Weighted clusters for the spin-1/2 Heisenberg model on a bond-depleted checkerboard lattice, J = (0.8, 1, 1, 1)

Spins 1/2 sit on an infinite checkerboard lattice with 1/6 of its bonds removed. Its 2D cell has eight sites (A1 to A8), and A5(1,−1) is A5 shifted by (1,−1) cells. Each cell's 20 bonds form four symmetry classes:
class 1, J₁ = 0.8: A1–A6, A1–A8, A2–A4, A2–A7, A3–A4, A3–A7, A5–A6, A5–A8 (making squares)
class 2, J₂ = 1: A1–A2, A3–A5(1,−1), A4–A6(1,0), A7–A8(0,−1) (making dimers)
class 3, J₃ = 1: A1–A5, A2–A3, A4–A7, A6–A8 (making dimers)
class 4, J₄ = 1: A1–A5(0,−1), A2–A3(−1,0), A4–A7(0,1), A6–A8(−1,0) (making dimers)
H = Σ J Sᵢ·Sⱼ counts each bond once, with ħ = 1. Bound the ground-state energy per site, e.

Bounds are rounded outwards (lower ones down, upper ones up). Unless stated otherwise, gaps and percentages come from the printed numbers.

Let c₁, c₂, c₃, c₄ be the means of ⟨S·S⟩ over each class. Then e = 0.8 c₁ + 0.5 c₂ + 0.5 c₃ + 0.5 c₄. Adding angular momenta shows c₁ + c₂ + c₃ + c₄ ≥ −3/2 on a four-arm star (A1, A2, A5, A6, A5(0,−1)) and 2c₁ + c₂ + c₃ + c₄ ≥ −7/4 on a five-arm star (A1, A2, A5, A6, A8, A5(0,−1)). Multiplying by 0.2 and 0.3 and summing gives e ≥ −0.8250.

Any state bounds e from above. These repeat a unit along the given cell vectors, perhaps with commuting or disjoint gates on top, so that interval arithmetic can evaluate them on the infinite lattice.
optimized unit | repeated by | e ≤
eight unentangled spins | (1,0) (0,1) | −0.375 + 10⁻⁶
eight spins with 20 commuting gates exp(−iθSᶻSᶻ), one a bond, in local axes | (1,0) (0,1) | −0.5292
one 16-site cluster | (1,1) (1,−1) | −0.4873
one 16-site cluster joined by three 4-site gates | (1,1) (1,−1) | −0.5552

For Anderson's cluster bound, spread one cell's total couplings, 6.4 for c₁, 4 for c₂, 4 for c₃ and 4 for c₄, over the matching terms in a cluster, to make an operator W. Averaged over its symmetry copies, ⟨W⟩ = 8e in the ground state, so e ≥ λ/8 for its lowest eigenvalue λ. The weights can be tuned, and other terms added with weights that cancel over equivalent places, since neither changes that average. These are six of 48 clusters tried with tuned weights, each the best trade-off of bound and simplicity in its size range, except IV, picked as a weaker contrast:
I, A1 with its five neighbours and one further site: A1, A6, A8, A5, A2, A5(0,−1), A3(−1,0)
II, a square with five of its twelve neighbours: A1, A2, A3(−1,0), A5(0,−1), A4(−1,0), A7(−1,0), A2(−1,0), A6, A8
III, a pentagon with six of its ten neighbours: A1, A2, A4, A6(1,0), A8, A3, A7, A5, A6, A7(0,1), A5(0,−1)
IV, a tetrahedron with four of its eight neighbours and four further sites: A1, A5, A6, A8, A2, A4(−1,0), A7(0,1), A3(−1,1), A4, A2(0,1), A3(−1,0), A7(−1,1)
V, A1 with its five neighbours and seven further sites: A1, A6, A8, A5, A2, A5(0,−1), A3(−1,0), A4, A7, A3, A8(0,−1), A6(0,−1), A1(0,−1)
VI, a square with its twelve neighbours: A1, A2, A3(−1,0), A5(0,−1), A6, A7, A4(−1,0), A8(0,−1), A4, A8, A6(0,−1), A7(−1,0), A3, A5, A1(0,−1), A2(−1,0)

The table has certified lower bounds on e, with the number of free weights in brackets. The gap is from a row's best bound to the best trial state's energy, relative to that energy's magnitude, 0.5552.
cluster | sites | bonds by class | equal weights | tuned weights | added pair terms | added four-site terms | gap | seconds
I | 7 | 4+2+2+2 | −0.7380 | −0.6446 (6) | −0.6410 (8) | −0.6410 (9) | 15% | <0.1
II | 9 | 6+3+3+2 | −0.7286 | −0.6439 (10) | −0.6388 (21) | −0.6328 (130) | 14% | 2
III | 11 | 8+3+4+3 | −0.6773 | −0.6287 (14) | −0.6163 (37) | not run | 11% | 0.6
IV | 12 | 8+4+2+4 | −0.8206 | −0.7882 (1) | −0.7882 (2) | none free | 42% | 0.2
V | 13 | 12+3+6+2 | −0.7255 | −0.6259 (19) | −0.6146 (56) | not run | 11% | 8
VI | 16 | 16+4+8+2 | −0.7462 | −0.6206 (5) | −0.6137 (14) | not run | 11% | 22
On VI, tuned weights close 66% of the gap from −0.7462 and added pair terms 3.6%. The 11 sites of III beat the 12 of IV by 0.1719.

Number the sites of VI from 1 to 16. Each row's terms share its weight evenly.
for | terms | equal weight | mean in a ground state of that W | tuned weight
c₁ | 1–5, 2–6, 3–7, 4–8 | 1.6 | −0.032 | 2.56
c₁ | 1–10, 2–9, 3–12, 4–11 | 1.6 | 0.021 | 2.03
c₁ | 5–14, 6–13, 7–16, 8–15 | 1.6 | 0.041 | 0.94
c₁ | 9–13, 10–14, 11–15, 12–16 | 1.6 | −0.747 | 0.87
c₂ | 1–2, 3–4 | 2 | −0.242 | 3.84
c₂ | 5–7, 6–8 | 2 | −0.742 | 0.16
c₃ | 1–14, 2–13, 3–16, 4–15 | 2 | −0.022 | 3.57
c₃ | 5–10, 6–9, 7–12, 8–11 | 2 | −0.044 | 0.43
c₄ | 1–4, 2–3 | 4 | −0.681 | 4
Equal weights let c₁ be −0.747 on 9–13 but 0.041 on the equivalent 5–14. Tuning gives these two terms the weights 0.22 and 0.24, and both means become −0.069 in a mixture of the tuned W's lowest states. For total Sᶻ = 0, 1, 2, 3, 4, W's lowest levels are −4.9650, −4.9458, −4.8842, −4.7660, −4.5668, and no other sector goes below the least of them. With these rounded weights, interval Cholesky factorization proves W ≥ −4.9650, so e ≥ −0.6207. The table's −0.6206 comes from a separate certificate, with the weights tuned to seven decimals.

That optimum still tells apart operators that the lattice makes equivalent. Added terms equalize the sets (a), (b) and (c) in turn, each the best of up to four tried, using three of the nine further free weights.
set | added terms | mean just before its turn | weight
(a) | S·S on 1–7, 2–8, 3–5, 4–6 | −0.029 | −0.72
(a) | S·S on 1–9, 2–10, 3–11, 4–12 | 0.056 | 0.72
(b) | S·S on 5–13, 6–14, 7–15, 8–16 | −0.057 | −0.14
(b) | S·S on 9–15, 10–16, 11–13, 12–14 | 0.067 | 0.14
(c) | S·S on 1–3, 2–4 | 0.223 | 0.11
(c) | S·S on 9–10, 11–12 | −0.222 | −0.11
The nine earlier weights are now 2.46, 2.39, 0.76, 0.79, 3.98, 0.02, 3.73, 0.27, 4. With this rounding, W ≥ −4.9164, so e ≥ −0.6146, a gain of 0.0061. With unrounded weights, the three steps bring 72.0%, 16.5% and 11.5% of the gain. The table's −0.6137 comes from a separate certificate, with all 14 free weights tuned to seven decimals.

The best lower bound is the table's entry for VI with added pair terms, whose certificate isn't printed. So −0.6137 ≤ e ≤ −0.5552, which is 0.1802 to 0.2387 below the unentangled state's −0.375. Diagonalizing 16 sites with periods (1,1) (1,−1) gives an uncertified −0.6120.
uncertified mean | optimum of cluster VI | best trial state | difference × coefficient in e
c₁ | −0.0389 | −0.0343 | 0.0037
c₂ | −0.3984 | −0.3931 | 0.0027
c₃ | −0.3461 | −0.2732 | 0.0365
c₄ | −0.4205 | −0.3892 | 0.0157
The last column adds up to 0.0586, which differs from cluster VI's gap of 0.0585 owing to rounding.

Retuning cluster V, without added terms, at other values of J₄ gives these bounds, beside its uncertified means:
J₄ | e ≥ | c₁ | c₂ | c₃ | c₄
0.25 | −0.5157 | −0.03 | −0.52 | −0.42 | −0.14
0.5 | −0.5402 | −0.05 | −0.50 | −0.38 | −0.25
0.75 | −0.5776 | −0.06 | −0.46 | −0.34 | −0.34
1.25 | −0.6837 | −0.08 | −0.37 | −0.26 | −0.50
1.5 | −0.7492 | −0.08 | −0.32 | −0.23 | −0.55
2 | −0.8966 | −0.08 | −0.25 | −0.18 | −0.62
Used as a trial state at another J₄, the original ground state has energy e + (0.5 c₄)(J₄ − 1), which can't be below that row's bound. Since e ≤ −0.5552, J₄ = 2 gives c₄ ≥ (−0.8966 + 0.5552)/0.5 ≥ −0.683 and J₄ = 0.25 gives c₄ ≤ (−0.5157 + 0.5552)/(−0.375) ≤ −0.105.